Sharing out the kinetic energy in BeHe₄H¹²⁺ as a piece of the body-centred cubic lattice

Nuclei 1–6, of charges 2, 4, 2, 2, 2, 1, are fixed at (0,2,1), (1,1,0), (2,0,1), (2,2,1), (2,2,3) and (3,3,2), in units of 0.5/√3. An electron in ℝ³, at distances r₁, …, r₆ from them, has H = −½Δ − 2/r₁ − 4/r₂ − 2/r₃ − 2/r₄ − 2/r₅ − 1/r₆ in atomic units. How well do fragments of fewer than 6 nuclei bound its ground energy E from below?

Bounds are rounded outwards (lower ones down, upper ones up). Gaps, and the percentages of them closed, come from the printed bounds.

The point group Cs makes the sites within {1,3} equivalent. The distances are
site | to 1 | to 2 | to 3 | to 4 | to 5 | to 6
1 | 0 | 0.5 | 0.816 | 0.577 | 0.816 | 0.957
2 | 0.5 | 0 | 0.5 | 0.5 | 0.957 | 1
4 | 0.577 | 0.5 | 0.577 | 0 | 0.577 | 0.5
5 | 0.816 | 0.957 | 0.816 | 0.577 | 0 | 0.5
6 | 0.957 | 1 | 0.957 | 0.5 | 0.5 | 0

If H is an average of Hamiltonians with charges on fewer sites, E is at least the average of their ground energies, since H's ground state is a trial state for each of these fragments. If each fragment's weight is shared among its images under Cs, it's enough to match the total charges 4 on {1,3}, 4 on {2}, 2 on {4}, 2 on {5} and 1 on {6}. Single atoms do best with charge 13 each and the weights 4/13, 4/13, 2/13, 2/13 and 1/13, which gives E ≥ −84.5. For more sites, a search with linear programs picks weights, and charges in steps of 1. Beyond pairs it skips some sets of sites, favouring the most spread out. Pairs are certified in spheroidal coordinates, larger fragments by Birman–Schwinger.

With nearest-neighbour pairs:
−½Δ − 8/r₁ − 5/r₂ (sites 0.5 apart) ≥ −42.36, weight 1/4
−½Δ − 8/r₁ − 6/r₂ ≥ −44.64, weight 1/4
−½Δ − 5/r₂ − 8/r₄ (sites 0.5 apart) ≥ −42.36, weight 1/4
−½Δ − 8/r₅ − 4/r₆ (sites 0.5 apart) ≥ −40.20, weight 1/4
The charges add up: (1/4)(8) + (1/4)(8) = 4 on {1,3}; (1/4)(5) + (1/4)(6) + (1/4)(5) = 4 on {2}; (1/4)(8) = 2 on {4}; (1/4)(8) = 2 on {5}; (1/4)(4) = 1 on {6}. So E ≥ −(1/4)(42.36) − (1/4)(44.64) − (1/4)(42.36) − (1/4)(40.20) ≥ −42.39.

With all pairs:
−½Δ − 7/r₁ − 7/r₃ (sites 0.816 apart) ≥ −33.80, weight 3/14
−½Δ − 7/r₁ − 7/r₄ (sites 0.577 apart) ≥ −38.83, weight 1/7
−½Δ − 7/r₂ − 7/r₄ (sites 0.5 apart) ≥ −41.49, weight 1/7
−½Δ − 6/r₂ − 6/r₅ (sites 0.957 apart) ≥ −24.79, weight 1/3
−½Δ − 6/r₂ − 6/r₆ (sites 1 apart) ≥ −24.44, weight 1/6
The charges add up: (3/14)(14) + (1/7)(7) = 4 on {1,3}; (1/7)(7) + (1/3)(6) + (1/6)(6) = 4 on {2}; (1/7)(7) + (1/7)(7) = 2 on {4}; (1/3)(6) = 2 on {5}; (1/6)(6) = 1 on {6}. So E ≥ −(3/14)(33.80) − (1/7)(38.83) − (1/7)(41.49) − (1/3)(24.79) − (1/6)(24.44) ≥ −31.06.

With triples:
−½Δ − 3/r₁ − 5/r₂ − 5/r₅ (sites 0.5, 0.816, 0.957 apart) ≥ −24.68, weight 2/5
−½Δ − 3/r₁ − 4/r₂ − 4/r₆ (sites 0.5, 0.957, 1 apart) ≥ −18.94, weight 1/4
−½Δ − 4/r₁ − 4/r₃ − 4/r₄ (sites 0.816, 0.577, 0.577 apart) ≥ −23.54, weight 3/280
−½Δ − 5/r₁ − 5/r₃ − 4/r₄ ≥ −28.57, weight 1/40
−½Δ − 5/r₁ − 5/r₃ − 5/r₄ ≥ −31.93, weight 6/35
−½Δ − 7/r₂ − 7/r₄ (sites 0.5 apart) ≥ −41.49, weight 1/7
The charges add up: (2/5)(3) + (1/4)(3) + (3/280)(8) + (1/40)(10) + (6/35)(10) = 4 on {1,3}; (2/5)(5) + (1/4)(4) + (1/7)(7) = 4 on {2}; (3/280)(4) + (1/40)(4) + (6/35)(5) + (1/7)(7) = 2 on {4}; (2/5)(5) = 2 on {5}; (1/4)(4) = 1 on {6}. So E ≥ −(2/5)(24.68) − (1/4)(18.94) − (3/280)(23.54) − (1/40)(28.57) − (6/35)(31.93) − (1/7)(41.49) ≥ −26.98.

With quadruples:
−½Δ − 3/r₁ − 4/r₂ − 3/r₃ − 4/r₅ (sites 0.5, 0.816, 0.816, 0.5, 0.957, 0.816 apart) ≥ −25.23, weight 2/15
−½Δ − 4/r₁ − 4/r₂ − 4/r₃ − 5/r₆ (sites 0.5, 0.816, 0.957, 0.5, 1, 0.957 apart) ≥ −30.59, weight 1/5
−½Δ − 2/r₁ − 4/r₂ − 3/r₄ − 2/r₅ (sites 0.5, 0.577, 0.816, 0.5, 0.957, 0.577 apart) ≥ −21.40, weight 2/5
−½Δ − 3/r₁ − 4/r₂ − 3/r₄ − 2/r₅ ≥ −23.81, weight 2/15
−½Δ − 3/r₁ − 4/r₂ − 3/r₄ − 3/r₅ ≥ −25.18, weight 2/15
The charges add up: (2/15)(6) + (1/5)(8) + (2/5)(2) + (2/15)(3) + (2/15)(3) = 4 on {1,3}; (2/15)(4) + (1/5)(4) + (2/5)(4) + (2/15)(4) + (2/15)(4) = 4 on {2}; (2/5)(3) + (2/15)(3) + (2/15)(3) = 2 on {4}; (2/15)(4) + (2/5)(2) + (2/15)(2) + (2/15)(3) = 2 on {5}; (1/5)(5) = 1 on {6}. So E ≥ −(2/15)(25.23) − (1/5)(30.59) − (2/5)(21.40) − (2/15)(23.81) − (2/15)(25.18) ≥ −24.58.

All 6 nuclei together, with 10 Sturmian shells each, give −23.957 ≤ E ≤ −23.871 in 2.7 s. Gaps are measured from −23.871.
fragments | site sets tried | lower | gap/(−E) | previous gap closed | added time
atoms | 5 | −84.5 | 254% | – | –
nearest-neighbour pairs | 4 | −42.39 | 78% | 69% | 0.5 s
all pairs | 11 | −31.06 | 30% | 61% | 1.0 s
triples | 8 | −26.98 | 13% | 57% | 22 s
quadruples | 7 | −24.58 | 3.0% | 77% | 40 s

By weight, the chosen pairs are 0.814 apart, against 0.703 over all 15 pairs. Searching again without one pair and its equivalents takes −31.06 to −33.01 for {2,5}, −32.36 for {1,3}, −31.78 for {2,4}, −31.50 for {2,6} and −31.37 for {1,4}. The pair bound lets each fragment choose its own state, with these uncertified moments:
state | ⟨−½Δ⟩ | ⟨1/r⟩ at 1,3 | ⟨1/r⟩ at 2 | ⟨1/r⟩ at 4 | ⟨1/r⟩ at 5 | ⟨1/r⟩ at 6
{1,3}, charges 7, 7 | 22.2 | 4.00 | – | – | – | –
{1,4}, charges 7, 7 | 21.4 | 4.31 | – | 4.31 | – | –
{2,4}, charges 7, 7 | 22.0 | – | 4.54 | 4.54 | – | –
{2,5}, charges 6, 6 | 16.3 | – | 3.43 | – | 3.43 | –
{2,6}, charges 6, 6 | 16.5 | – | 3.41 | – | – | 3.41
all 6 | 8.7 | 2.15 | 3.80 | 2.52 | 1.29 | 1.21
On average they pay 19.1 of kinetic energy for 50.2 of attraction, where the real state pays 8.7 for 32.6.